Magnetization curves of an Ising model on the strained kagome lattice, with J₁, J₂, J₃ and J₄

The infinite strained kagome lattice has sites (1,−1), (1,1) of type A and (2,0) of type B, repeated with periods (4,0) and (2,2), with metric R² = x² + 4y². Each site has a spin σ = ±1, and H = Σ J σᵢσⱼ, counting each pair once, with couplings labelled by symmetry class.

class | R² | example | pairs per site
1 | 4 | (−1,1) to (1,1), A–A | 2/3
2 | 5 | (1,1) to (2,0), A–B | 4/3
3 | 13 | (1,1) to (−2,0), A–B | 4/3
4 | 16 | (1,−1) to (1,1), A–A, no site at its midpoint | 2/3

Bound the least energy per site E₀ at each magnetization M from 0 to 1, for (J₁, J₂, J₃, J₄) = (6, 2, 6, 1), (10, −4, 5, 1) and (3, 1, 1, −1).

With spatial averages M = ⟨σ⟩ and C = ⟨σᵢσⱼ⟩, the energy per site is E = (2/3)J₁C₁ + (4/3)J₂C₂ + (4/3)J₃C₃ + (2/3)J₄C₄. An inequality that holds in every state of a small cluster can be averaged over all the cluster's symmetry images. That makes it a linear constraint on these moments in any configuration, periodic or not. Below, a, b, c, … are the values on a cluster's sites, in order, and brackets give the classes of their pairs. Coexisting domains of two structures attain the chord between their points (M, E). Kanamori's method proves a chord to be E₀ by writing E minus the chord as a sum of nonnegative terms. Overall M = (2M_A + M_B)/3.

For (6, 2, 6, 1), E = 4C₁ + (8/3)C₂ + 8C₃ + (2/3)C₄. A search of periodic cells suggests these structures, with moments (M_A, M_B, C₁, C₂, C₃, C₄):
I: σ = +1 only where x ≡ 0, 1, 2 mod 6 (9-site cell); (−1/3, 1/3, −1/3, 1/3, −1, 1); M = −1/9, E = −70/9
II: σ = −1 only where x ≡ 0, 1, 2 mod 6 (9-site cell); (1/3, −1/3, −1/3, 1/3, −1, 1); M = 1/9, E = −70/9
III: σ = +1 on type A and σ = −1 on type B; (1, −1, 1, −1, −1, 1); M = 1/3, E = −6
IV: σ = +1 everywhere; (1, 1, 1, 1, 1, 1); M = 1, E = 46/3

On the triangle a (1,−1), b (−2,0), c (1,1) [types ABA; ab, bc in class 3; ac in 4], ⟨(a+b+c)²⟩ = 3 + 4C₃ + 2C₄ ≥ 1, as the sum is odd, so L₁ = 1 + 2C₃ + C₄ ≥ 0.
On the triangle a (−1,1), b (1,1), c (0,2) [types AAB; ab in 1; ac, bc in 2], (a+b−c)² ≥ 1 gives L₂ = 1 + C₁ − 2C₂ ≥ 0.
On (2,0), (−1,1), (1,1) [types BAA; bc in 1; ac in 2; ab in 3], (a+b+c)² ≥ 1 gives L₃ = 1 + C₁ + C₂ + C₃ ≥ 0.
Chord I–II is exact, as E + 70/9 = (2/3)L₁ + (4/9)L₂ + (32/9)L₃ + (28/9)(1 + C₃) ≥ 0.
On (−1,1), (1,1) [types AA; in class 1], L₄ = ⟨(1−a)(1−b)⟩ = 1 − 2M_A + C₁ ≥ 0.
On (−2,0), (1,1) [types BA; in class 3], L₅ = ⟨(1−a)(1−b)⟩ = 1 − M_A − M_B + C₃ ≥ 0.
Chord II–III is exact, as E − (8M − 26/3) = (2/3)L₁ + (8/3)L₃ + (4/3)L₄ + (8/3)L₅ + (4/3)(1 + C₃) ≥ 0.
On (1,−1), (1,1) [types AA; in class 4], L₆ = ⟨(1−a)(1−b)⟩ = 1 − 2M_A + C₄ ≥ 0.
On (2,0), (1,1) [types BA; in class 2], L₇ = ⟨(1−a)(1−b)⟩ = 1 − M_A − M_B + C₂ ≥ 0.
Chord III–IV is exact, as E − (32M − 50/3) = 4L₄ + 8L₅ + (2/3)L₆ + (8/3)L₇ + (4/3)(1 − M_A) ≥ 0.

So in a field, with energy E − hM, M = 1/9 for 0 < h < 8, M = 1/3 for 8 < h < 32 and M = 1 for h > 32. A linear program at fixed M also bounds E₀, starting from the range that the one-site moments leave each term alone (Fréchet's inequalities). The table gives its bound at the M of II and III as larger clusters are admitted, and the worst gap there, relative to the 1936/243 by which II beats a random arrangement with the same M, which has E = 46/243.

M | 1/9 | 1/3 | gap
each term alone (Fréchet) | −110/9 | −6 | 56%
plus L on ≤ 3 sites | −70/9 | −6 | 0

For (10, −4, 5, 1), E = (20/3)C₁ − (16/3)C₂ + (20/3)C₃ + (2/3)C₄. The candidates are:
I: M = −1/9, E = −10
II: M = 1/9, E = −10
V: σ = −1 only where x + y ≡ 0 mod 4 (3-site cell); (0, 1, −1, 0, 0, −1); M = 1/3, E = −22/3
IV: M = 1, E = 26/3

Chord I–II is exact, as E + 10 = (2/3)L₁ + 4L₂ + (8/3)L₃ + (8/3)(1 + C₃) ≥ 0.
Chord II–V is exact, as E − (12M − 34/3) = (2/3)L₁ + (10/3)L₂ + (4/3)L₃ + 2L₄ + 4L₅ ≥ 0.
Chord V–IV is exact, as E − (24M − 46/3) = (8/3)L₂ + 4L₄ + (20/3)L₅ + (2/3)L₆ + (4/3)(1 − M_B) ≥ 0.
So M = 1/9 for 0 < h < 12, M = 1/3 for 12 < h < 24 and M = 1 for h > 24. At M = 1/9 the linear program's bound, with Fréchet's inequalities always kept, drops from −10 to −98/9 without L₁, −46/3 without L₂ and −98/9 without L₃. No other single L matters there.

For (3, 1, 1, −1), E = 2C₁ + (4/3)C₂ + (4/3)C₃ − (2/3)C₄. The candidates are:
VI: σ = −1 only where x ≡ 0, 3 mod 4 (6-site cell); (0, 0, −1, 0, 0, 1); M = 0, E = −8/3
VII: σ = −1 only where x ≡ 1 mod 4 (6-site cell); (0, 1, −1, 0, 0, 1); M = 1/3, E = −8/3
IV: M = 1, E = 4

Chord VI–VII is exact, as E + 8/3 = (4/3)L₃ + (2/3)(1 + C₁) + (2/3)(1 − C₄) ≥ 0.
Chord VII–IV is exact, as E − (10M − 6) = 2L₄ + (4/3)L₅ + (4/3)L₇ + (2/3)(1 − M_B) + (2/3)(1 − C₄) ≥ 0.
So M = 1/3 for 0 < h < 10 and M = 1 for h > 10.

The searches whose results were kept took 0.01 s, with candidate clusters and inequalities already listed.